Carrying a lower bound's operators from one geometry to the next: one Be–Cl σ bond and one unpaired electron of HOO···Cl···BeH with Cl 2.37 Å from O2 and 2.21 Å from Be

The reacting complex HOO···Cl···BeH, with Cl 2.37 Å from O2 and 2.21 Å from Be, in a straight line. We keep 3 electrons in 3 localized ROHF/6-31G orbitals of the doublet, and freeze the other 36. Filled in the mean field: 1 = σ(Cl–Be). Half filled: 2 = p(O2). Empty: 3 = σ*(Cl–Be).

Let a_p and b_p remove an up and a down electron from orbital p, and E_pq = a_p†a_q + b_p†b_q. Then H = Σ h_pq E_pq + ½ Σ (pq|rs) (E_pq E_rs − δ_qr E_ps) is defined by these rounded integrals, with h_pq = h_qp and (pq|rs) = (qp|rs) = (rs|pq). Any others are set to zero. That can drop small repulsion integrals, apart from their mean field, which we add to h. With that and the rounding, this H is only a model of the active space. Energies are in millihartree.
h11 = −1383, h22 = −999, h33 = −712, h12 = 29, h13 = −110, h23 = 13
(11|11) = 544, (11|22) = 196, (11|33) = 421, (22|22) = 792, (22|33) = 173, (33|33) = 394
(12|12) = 10, (13|13) = 90, (23|23) = 6
(11|12) = 32, (11|13) = 74, (11|23) = −7, (22|12) = −61, (22|13) = 32, (22|23) = 48, (33|12) = 26, (33|13) = 3, (33|23) = −14
(12|13) = −2, (12|23) = −6, (13|23) = 12

E₀ is the lowest energy of this finite-basis H for 3 electrons with total spin 1/2. ⟨H⟩ is linear in the moments γ_pq = ⟨E_pq⟩ and Γ(pq|rs) = ⟨E_pq E_rs⟩ − δ_qr γ_ps, the spin-free one- and two-electron reduced density matrices (RDMs). As H is real, we can take the state to be real, with γ_pq = γ_qp and Γ(pq|rs) = Γ(rs|pq) = Γ(qp|sr). Minimizing ⟨H⟩ over all values of the moments that meet a chosen set of necessary conditions is a semidefinite program, and gives a lower bound (the variational 2-RDM method, or bootstrap).

Our operators are the excitations E_pq, the triplet excitations M_pq = √6 b_p†a_q, the singlet pairs S_pq = b_q a_p + b_p a_q, the triplet pairs T_pq = √6 a_q a_p, the hole pairs S† and T†, and c_p = √2 a_p and c†. The square roots only clear fractions. Averaging a state over all directions of its spin leaves γ and Γ unchanged, so we always do so, for trial states too. Then γ and Γ determine the averages of our operators' products. Normal ordering gives
⟨E_pq†E_rs⟩ = δ_pr γ_qs + Γ(qp|rs)
⟨M_pq†M_rs⟩ = 3δ_pr γ_qs − Γ(qp|rs) − 2Γ(qs|rp)
⟨S_pq†S_rs⟩ = Γ(pr|qs) + Γ(ps|qr)
For holes, add 2δ_pq w_rs + 2δ_rs w_pq − δ_ps w_rq − δ_rq w_ps to each Γ(pq|rs), where w = δ − γ.

The N-representability conditions that we impose are:
- Sum rules, two for the number of electrons and one for the total spin: Σ γ_pp = 3, Σ_r Γ(pq|rr) = 2γ_pq and Σ Γ(pq|qp) = 0.
- Box bounds: 0 ≤ γ_pp ≤ 2, 0 ≤ Γ(pp|qq) ≤ 4, and any other γ is within ±1 and Γ within ±2.
- ⟨A†A⟩ ≥ 0 for each single operator A above.
- The square O†O has ⟨O†O⟩ ≥ 0 for every real combination O of the operators in a chosen basis, so that their moment matrix ⟨A†B⟩ is positive semidefinite. It has a block for each type of operator, and the constant 1 counts as type E. Complete blocks give the P (S, T), Q (S†, T†) and G (E, M) conditions.

This H is small enough to diagonalize, so we do that first. To make a trial state, we take the main kets of the exact lowest state, and optimize and round their amplitudes. This trial state, which we don't normalize, gives an upper bound. In its kets, pq creates the singlet pair a_p†b_q† + a_q†b_p†, pp creates a_p†b_p†, and a lone p creates a_p†.
ψ = 200|11 2⟩ − 16|33 2⟩ + 3|12 3⟩ + 3|33 1⟩
Its energy is U ≈ −2846.454, and its correlation energy, counted from its first ket, is 7.5. The orbitals hold 1.99, 1.00 and 0.01 electrons. By the gap we mean U minus the lower bound, and by a gain or loss a rise or fall of the lower bound. We also solve with complete blocks beforehand, and use that bound and E₀ to judge our progress and decide when to stop.

We start with the operators that act only within orbitals {1, 3} or {2}:
Complete blocks: c, c†
Block E: all but E12, E21, E23 and E32
Block M: M11, M13, M22, M31, M33
Block S: all but S12 and S23
Block S†: all but S12† and S23†
Block T: T13
Block T†: T13†
The bound is then −3608.

At each step we look for single operators or small groups that would rule out the current minimizer, and shortlist them, mainly by cheap estimates that use ψ. We try each candidate by solving again, and keep the one that raises the bound most per operator. Those that we show or work through are picked afterwards: the winner, and a sample that favours large gains and violations. Choices are made before rounding, and ties or very near ties are broken arbitrarily. Gains, losses and computed bounds follow from the rounded gaps, so a very small gain or loss shows as zero. Moments, matrix entries, weights and other diagnostics are each rounded from unrounded values, so they can disagree in the last digits, or show as zero when small. Numbers are computed in floating point unless they are called proved. Proved bounds are rounded outwards, and the windows between them come from the printed numbers, as do percentages. By the minimizer we mean the optimal moments, taken near their analytic centre if they aren't unique.

The dual solution is a certificate: it writes ⟨H⟩ as the bound plus nonnegative terms, such as weighted squares. A term's slack is its value in ψ, so the slacks add up to the gap and show where the bound, or ψ, falls short. In a tight certificate, an operator's square can therefore have a large weight only if the operator nearly annihilates ψ. A certificate's split into squares isn't unique, so squares that we quote in different places can come from different splits.

Step 1. The gap is 762. We try 22 candidates, and show 11.
Slack in each block or other part of the certificate, leaving out any that rounds to zero: box bounds 732, M 4, S† 1, c† 25.
Terms with most slack, taking at most one from each block: 174(2 − Γ(12|22)) has 348; 110(2 + Γ(22|23)) has 220.
(a) The minimizer has Γ(12|22) = 2 (0.00 in ψ; coefficient −122 in ⟨H⟩, counting every term with this moment), γ11 = 1.93, γ12 = −0.26, γ22 = 1, Γ(11|22) = 1.93, Γ(12|21) = −0.97 and Γ(22|22) = 0. For O = S12† − S22†,
⟨O†O⟩ = [2 − γ11 − γ22 + Γ(11|22) + Γ(12|21)] + [4 − 4γ22 + 2Γ(22|22)] − 2[2Γ(12|22) − 2γ12] = 0.03 + 0.00 − 9.04 = −9.01, against less than 0.01 in ψ.
Adding S12† would constrain Γ(12|22), Γ(13|23), Γ(11|12) and Γ(12|31), whose box-bound terms have slack 348 + 48 + 24 + 8 = 428. It gains 455.
(b) The minimizer has Γ(11|12) = −2 (0.00 in ψ; coefficient 64 in ⟨H⟩) and Γ(11|11) = 1.93. For O = M11 − M12,
⟨O†O⟩ = [3γ11 − 3Γ(11|11)] + [3γ22 − 2Γ(11|22) − Γ(12|21)] − 2[3γ12 − 3Γ(11|12)] = 0.00 + 0.11 − 10.44 = −10.33, against less than 0.1 in ψ.
Adding M12 would constrain Γ(12|22), Γ(13|32), Γ(11|12), Γ(12|31) and Γ(12|13), whose box-bound terms have slack 348 + 48 + 24 + 8 + 8 = 436. It gains 394.
Gains from other candidates: E12 → 417; E12, E21 and E23 → 758; E21 → 363; E23 → 336; M12, M21 and M23 → 745; M23 → 322; M32 → 208; S12 → 405; T12† → 8.
We keep S12†, which puts a singlet pair into σ(Cl–Be) and p(O2). Since S12† puts an electron into the nearly full σ(Cl–Be), it nearly annihilates ψ, and its square averages to only 0.0075 there. The new certificate has S12† in the square of S12† − 0.55 S22† + 0.08 S33† + 0.04 S11† + …, with weight 79, and its cross terms with S12† supply all of the coefficient 24 of Γ(13|23) in ⟨H⟩.

In tables, O combines the new operators, and perhaps some already in the basis, so that its square has a negative average at the minimizer.

Steps 2 and 3, showing only what we keep:
step | gap | add | O | ⟨O†O⟩ | in ψ | gain
2 | 307 | S23 | S22 + S23 | −8.0 | 0.01 | 304
3 | 2.608 | S12 | S22 − 0.8 S33 − 0.4 S12 | −0.20 | 0.16 | 2.124

With 3 operators added, the gap is 0.484. We stop here, and accept this gap against the 0.108 that complete blocks would leave. We try removing each operator in turn, and drop 15 that add little. We keep these, with a gap of 0.489:
Complete blocks: S
Block M: M13, M22, M31, M33
Block S†: all but S23†

The sum-of-squares certificate for the conditions that we chose, rounded to rational numbers and verified in exact arithmetic, proves E₀ ≥ −2846.943. These are some of its main squares:
weight | operator | slack
109 | S33 + 0.31 S13 + 0.09 S11 + 0.05 S12 + … | 0.038
102 | S22† − 0.36 S12† + 0.03 S11† + … | 0.013
97 | M13 + 0.37 M33 − 0.08 M31 + 0.03 M22 | 0.138
25 | S11† + 0.4 S12† + 0.09 S33† | 0.029
To see why S33 and S11 go together, note that S33|33 2⟩ = S11|11 2⟩. These kets have amplitudes −16 and 200 in ψ, so they cancel in S33 + 0.08 S11. Its square averages to 0.00089 in ψ, against 0.026 for S33 alone.
Since S11† puts an electron into the nearly full σ(Cl–Be), it nearly annihilates ψ, and its square averages to only 0.025 there.
Note that M13|33 2⟩ = −M31|11 2⟩. These kets have amplitudes −16 and 200 in ψ, so they cancel in M13 − 0.08 M31. Its square averages to 0.0013 in ψ, against 0.039 for M13 alone.

With the trial state, we have proved −2846.943 ≤ E₀ ≤ −2846.454, a window of 0.489, or 6.5% of ψ's correlation energy. Our earlier diagonalization gave E₀ ≈ −2846.499, so the lower bound is off by 0.444 and the upper by 0.045.

The next geometry: one Be–Cl σ bond and one unpaired electron of HOO···Cl···BeH with Cl 2.09 Å from O2 and 2.39 Å from Be. We number each geometry's orbitals to match the last as well as we can, by their names, integrals and mean-field density, and carry each operator over by those numbers. H now has these integrals:
h11 = −1269, h22 = −1039, h33 = −711, h12 = 71, h13 = −116, h23 = 2
(11|11) = 477, (11|22) = 256, (11|33) = 391, (22|22) = 740, (22|33) = 202, (33|33) = 391
(12|12) = 35, (13|13) = 89, (23|23) = 18
(11|12) = 40, (11|13) = 72, (11|23) = −2, (22|12) = −111, (22|13) = 35, (22|23) = 77, (33|12) = 42, (33|23) = −23
(12|13) = −2, (12|23) = −20, (13|23) = 22

As before, we first diagonalize H, solve with complete blocks, and make a trial state:
ψ = 200|11 2⟩ − 21|33 2⟩ + 13|12 3⟩ − 7|11 3⟩ + 7|33 1⟩ + 3|13 2⟩ + 2|22 1⟩
Its energy is U ≈ −2634.923, and its correlation energy, counted from its first ket, is 11.9. The orbitals hold 1.97, 1.00 and 0.03 electrons.

With the same 15 operators, the bound is −2636.710 and the gap is 1.787. This is what removing some of them would lose, for the last H and for this one:
operator | loss before | loss now
M33 | 0.131 | 0.540
S12 | 3.88 | 5.10
S13 | 50.0 | 88.3
S33 | 38.5 | 101.4
S12† | 153.4 | 267.7
S22† | 156.8 | 295.6

If a square averages to −v at the minimizer, forcing it up to zero should raise the bound by about kv²/2, where k is its stiffness. A new operator often gains more than that, since it allows other squares too. One extra solve gives the stiffness of every square: 1/k = gᵀ(∇²Φ)⁻¹g, where g is the gradient of that average with respect to the independent moments, and Φ = −μ Σ log det is the interior-point solver's barrier, summed over the blocks and scalar inequalities, at the central path's point with μ = gap/200. These estimates can be a poor guide, so we leave them out at steps where box bounds account for much of the gap.

Step 1. The gap is 1.787. We try 8 candidates, and show 7.
Slack by part: M 0.78, S 0.62, S† 0.39.
Terms with most slack: the square of M13 + 0.52 M33 − 0.09 M31 + 0.08 M22 with weight 76 has 0.53; the square of S23 − 0.71 S33 + 0.62 S22 + 0.27 S13 + … with weight 39 has 0.49.
(a) The minimizer has γ23 = 0.00 (−0.04 in ψ; coefficient 4 in ⟨H⟩) and Γ(12|23) = 0.16 (0.12 in ψ; coefficient −40 in ⟨H⟩). For A = S12†, B = S22† and C = S23†,
⟨A†A⟩ = 2 − γ11 − γ22 + Γ(11|22) + Γ(12|21) = 0.016
⟨A†B⟩ = −2γ12 + 2Γ(12|22) = 0.008, ⟨B†B⟩ = 4 − 4γ22 + 2Γ(22|22) = 0.005
⟨A†C⟩ = −γ13 + Γ(12|23) + Γ(13|22) = 0.159, ⟨B†C⟩ = −2γ23 + 2Γ(22|23) = −0.01, ⟨C†C⟩ = 2 − γ22 − γ33 + Γ(22|33) + Γ(23|32) = 0.98
So O = A − 0.5B − 0.2C has ⟨O†O⟩ = −0.017, against 0.019 in ψ.
Adding S23† would give the enlarged matrix the lowest eigenvalue −0.021, whose eigenvector's square has stiffness 1100, which suggests a gain of 0.24. It gains 0.488.
(b) The minimizer has Γ(12|23) = 0.16 (0.12 in ψ; coefficient −40 in ⟨H⟩) and Γ(13|23) = −0.060 (−0.033 in ψ; coefficient 44 in ⟨H⟩). For A = M13, B = M22, C = M31 and D = M32,
⟨A†A⟩ = 3γ33 − 2Γ(11|33) − Γ(13|31) = 0.0898
⟨A†B⟩ = −2Γ(12|23) − Γ(13|22) = −0.276, ⟨B†B⟩ = 3γ22 − 3Γ(22|22) = 2.99
⟨A†C⟩ = −3Γ(13|13) = 0.640, ⟨B†C⟩ = −2Γ(12|23) − Γ(13|22) = −0.28, ⟨C†C⟩ = 3γ11 − 2Γ(11|33) − Γ(13|31) = 5.90
⟨A†D⟩ = −3Γ(13|23) = 0.180, ⟨B†D⟩ = −3Γ(22|23) = 0.01, ⟨C†D⟩ = 3γ12 − 2Γ(12|33) − Γ(13|32) = −0.06, ⟨D†D⟩ = 3γ22 − 2Γ(22|33) − Γ(23|32) = 2.95
So O = A + 0.1B − 0.1C − 0.06D has ⟨O†O⟩ = −0.011, against 0.0064 in ψ.
Adding M32 would give eigenvalue −0.012 and stiffness 9500, so we expect 0.68. It gains 0.814.
Gains from other candidates: E12 and E32 → 0.142; M11 → 0.033; M21 → 0.006; M23 → 0.267; T12† and T13† → 0.067.
We keep M32, which moves an electron from p(O2) to σ*(Cl–Be) and flips its spin. The new certificate has M32 in the square of M13 − 0.1 M31 + 0.08 M22 − 0.04 M32 + …, with weight 126, and its cross terms with M32 supply 29 of the coefficient 44 of Γ(13|23) in ⟨H⟩.

With 1 operator added, the gap is 0.973. We stop here, and accept this gap against the 0.445 that complete blocks would leave. We try removing each operator in turn, and drop M33, which adds little. The gap is then 0.980.

The sum-of-squares certificate for the conditions that we chose, rounded to rational numbers and verified in exact arithmetic, proves E₀ ≥ −2635.903. These are some of its main squares:
weight | operator | slack
126 | M13 − 0.11 M31 + 0.08 M22 − 0.04 M32 | 0.15
110 | S22† − 0.59 S12† + 0.08 S11† + … | 0.01
16 | S23 − 0.53 S33 − 0.15 S12 − 0.07 S11 | 0.16
16 | S12† + 0.94 S11† + 0.12 S33† | 0.39
Note that M13|33 2⟩ = −M31|11 2⟩. These kets have amplitudes −21 and 200 in ψ, so they cancel in M13 − 0.1 M31. Its square averages to 0.016 in ψ, against 0.081 for M13 alone.

With the trial state, we have proved −2635.903 ≤ E₀ ≤ −2634.923, a window of 0.980, or 8.2% of ψ's correlation energy. Our earlier diagonalization gave E₀ ≈ −2634.964, so the lower bound is off by 0.939 and the upper by 0.041.

The next geometry: 3 electrons in 3 orbitals of HOO···Cl···BeH with Cl 1.91 Å from O2 and 2.67 Å from Be. The orbitals are now 1 = σ(O2–Cl–Be), 2 = σ*(Cl–O2), 3 = σ*(Cl–Be). H now has these integrals:
h11 = −1250, h22 = −1077, h33 = −685, h12 = 142, h13 = 117, h23 = 57
(11|11) = 422, (11|22) = 352, (11|33) = 341, (22|22) = 615, (22|33) = 245, (33|33) = 378
(12|12) = 91, (13|13) = 78, (23|23) = 50
(11|12) = 10, (11|13) = −75, (11|23) = −33, (22|12) = −152, (22|13) = −17, (22|23) = −108, (33|12) = 51, (33|23) = 31
(12|13) = −8, (12|23) = 51, (13|23) = 33

As before, we first diagonalize H, solve with complete blocks, and make a trial state:
ψ = 100|11 2⟩ − 19|12 3⟩ + 17|11 3⟩ − 11|33 2⟩ − 7|13 2⟩ + 6|22 1⟩ + 5|33 1⟩ − 2|22 3⟩
Its energy is U ≈ −2567.291, and its correlation energy, counted from its first ket, is 25. The orbitals hold 1.92, 0.98 and 0.10 electrons.

With the same 15 operators, the bound is −2573.56 and the gap is 6.27. This is what removing some of them would lose, for the last H and for this one:
operator | loss before | loss now
M13 | 4.28 | 6.81
M32 | 1.347 | 0.59
S11 | 8.22 | 34.6
S12 | 3.55 | 15.20
S22 | 150.1 | 149.7
S23 | 323 | 520
S12† | 268.8 | 418
S22† | 296.3 | 433

Step 1. The gap is 6.27. We try 10 candidates, and show 8.
Slack by part: M 1.4, S 2.6, S† 2.3.
Terms with most slack: the square of S23 − 0.78 S22 + 0.47 S13 + 0.15 S12 + … with weight 69 has 2.2; the square of S12† + 0.45 S11† + 0.38 S13† − 0.16 S22† + … with weight 37 has 2.0; the square of M13 − 0.22 M22 − 0.11 M31 − 0.04 M32 with weight 84 has 1.4.
(a) The minimizer has Γ(12|21) = −0.92 (−0.87 in ψ; coefficient 91 in ⟨H⟩) and Γ(12|23) = −0.37 (−0.31 in ψ; coefficient 102 in ⟨H⟩). For A = S12† and B = S23†,
⟨A†A⟩ = 2 − γ11 − γ22 + Γ(11|22) + Γ(12|21) = 0.04
⟨A†B⟩ = −γ13 + Γ(12|23) + Γ(13|22) = −0.38, ⟨B†B⟩ = 2 − γ22 − γ33 + Γ(22|33) + Γ(23|32) = 1.03
So O = A + 0.3B has ⟨O†O⟩ = −0.10, against 0.010 in ψ.
Adding S23† would give eigenvalue −0.11 and stiffness 340, so we expect 2.1. It gains 4.29.
(b) The minimizer has Γ(12|33) = −0.01 (−0.05 in ψ; coefficient 102 in ⟨H⟩) and Γ(12|23) = −0.37 (−0.31 in ψ; coefficient 102 in ⟨H⟩). For A = M13, B = M23, C = M22 and D = M31,
⟨A†A⟩ = 3γ33 − 2Γ(11|33) − Γ(13|31) = 0.242
⟨A†B⟩ = −2Γ(12|33) − Γ(13|32) = 0.043, ⟨B†B⟩ = 3γ33 − 2Γ(22|33) − Γ(23|32) = 0.106
⟨A†C⟩ = −2Γ(12|23) − Γ(13|22) = 0.707, ⟨B†C⟩ = 3γ23 − 3Γ(22|23) = 0.374, ⟨C†C⟩ = 3γ22 − 3Γ(22|22) = 2.91
⟨A†D⟩ = −3Γ(13|13) = 0.77, ⟨B†D⟩ = −3Γ(13|23) = 0.06, ⟨C†D⟩ = −2Γ(12|23) − Γ(13|22) = 0.71, ⟨D†D⟩ = 3γ11 − 2Γ(11|33) − Γ(13|31) = 5.58
So O = A + 0.6B − 0.3C − 0.1D has ⟨O†O⟩ = −0.028, against 0.041 in ψ.
Adding M23 would give eigenvalue −0.022 and stiffness 4500, so we expect 1.1. It gains 1.04.
(c) The minimizer has Γ(12|21) = −0.92 (−0.87 in ψ; coefficient 91 in ⟨H⟩), Γ(12|23) = −0.37 (−0.31 in ψ; coefficient 102 in ⟨H⟩), γ22 = 0.985 and Γ(23|32) = 0.02. For O = E12 + 0.3 E32,
⟨O†O⟩ = [γ22 + Γ(12|21)] + 0.09[γ22 + Γ(23|32)] + 0.6Γ(12|23) = 0.065 + 0.090 − 0.222 = −0.067, against 0.0063 in ψ.
Adding E12 and E32 would give eigenvalue −0.068 and stiffness 1100, so we expect 2.5. They gain 3.15.
Gains from other candidates: E12, E32 and E33 → 3.40; M11 → 0.56; M12 → 0.30; M21 → 1.11; T12, T13 and T23 → 0.58.
We keep S23†, which puts a singlet pair into σ*(Cl–O2) and σ*(Cl–Be). Note that S12†|12 3⟩ = 2 S23†|11 2⟩ and S12†|13 2⟩ = −S23†|11 2⟩. In ψ, |12 3⟩, |13 2⟩ and |11 2⟩ have amplitudes −19, −7 and 100, so they cancel in S12† + 0.31 S23†. Its square averages to 0.010 in ψ, against 0.10 for S12† alone. The new certificate has S23† in the square of S12† + 0.31 S23† − 0.09 S11† − 0.08 S13† + …, with weight 84, and its cross terms with S23† supply 51 of the coefficient 102 of Γ(12|23) in ⟨H⟩.

With 1 operator added, the gap is 1.984. We stop here, and accept this gap against the 1.527 that complete blocks would leave. We try removing each operator in turn, and drop M13, M22, M31 and M32, which add little. The gap is then 1.984.

The sum-of-squares certificate for the conditions that we chose, rounded to rational numbers and verified in exact arithmetic, proves E₀ ≥ −2569.276. These are some of its main squares:
weight | operator | slack
175 | S12† − 0.47 S22† + 0.15 S23† − 0.03 S13† + … | 0.14
134 | S23 − 0.3 S22 + 0.26 S13 + 0.2 S33 + … | 0.55
84 | S33 + 0.31 S13 + 0.23 S22 + 0.13 S11 + … | 0.24
32 | S22† + 0.35 S23† + 0.03 S33† | 0.01
Note that S33|33 2⟩ = S11|11 2⟩. These kets have amplitudes −11 and 100 in ψ, so they cancel in S33 + 0.11 S11. Its square averages to 0.010 in ψ, against 0.053 for S33 alone.

With the trial state, we have proved −2569.276 ≤ E₀ ≤ −2567.291, a window of 1.985, or 7.9% of ψ's correlation energy. Our earlier diagonalization gave E₀ ≈ −2567.304, so the lower bound is off by 1.972 and the upper by 0.013.

Here is a summary, with the gap that each H has if we give it the final basis, or complete blocks:
Cl–O2 minus Cl–Be in Å | gap at first | added | dropped | kept | gap then | with the final basis | with complete blocks
0.16 | 762 | 3 | 15 | 15 | 0.489 | 0.939 | 0.108
−0.3 | 1.787 | 1 | 1 | 15 | 0.980 | 2.418 | 0.445
−0.76 | 6.27 | 1 | 4 | 12 | 1.984 | 1.984 | 1.527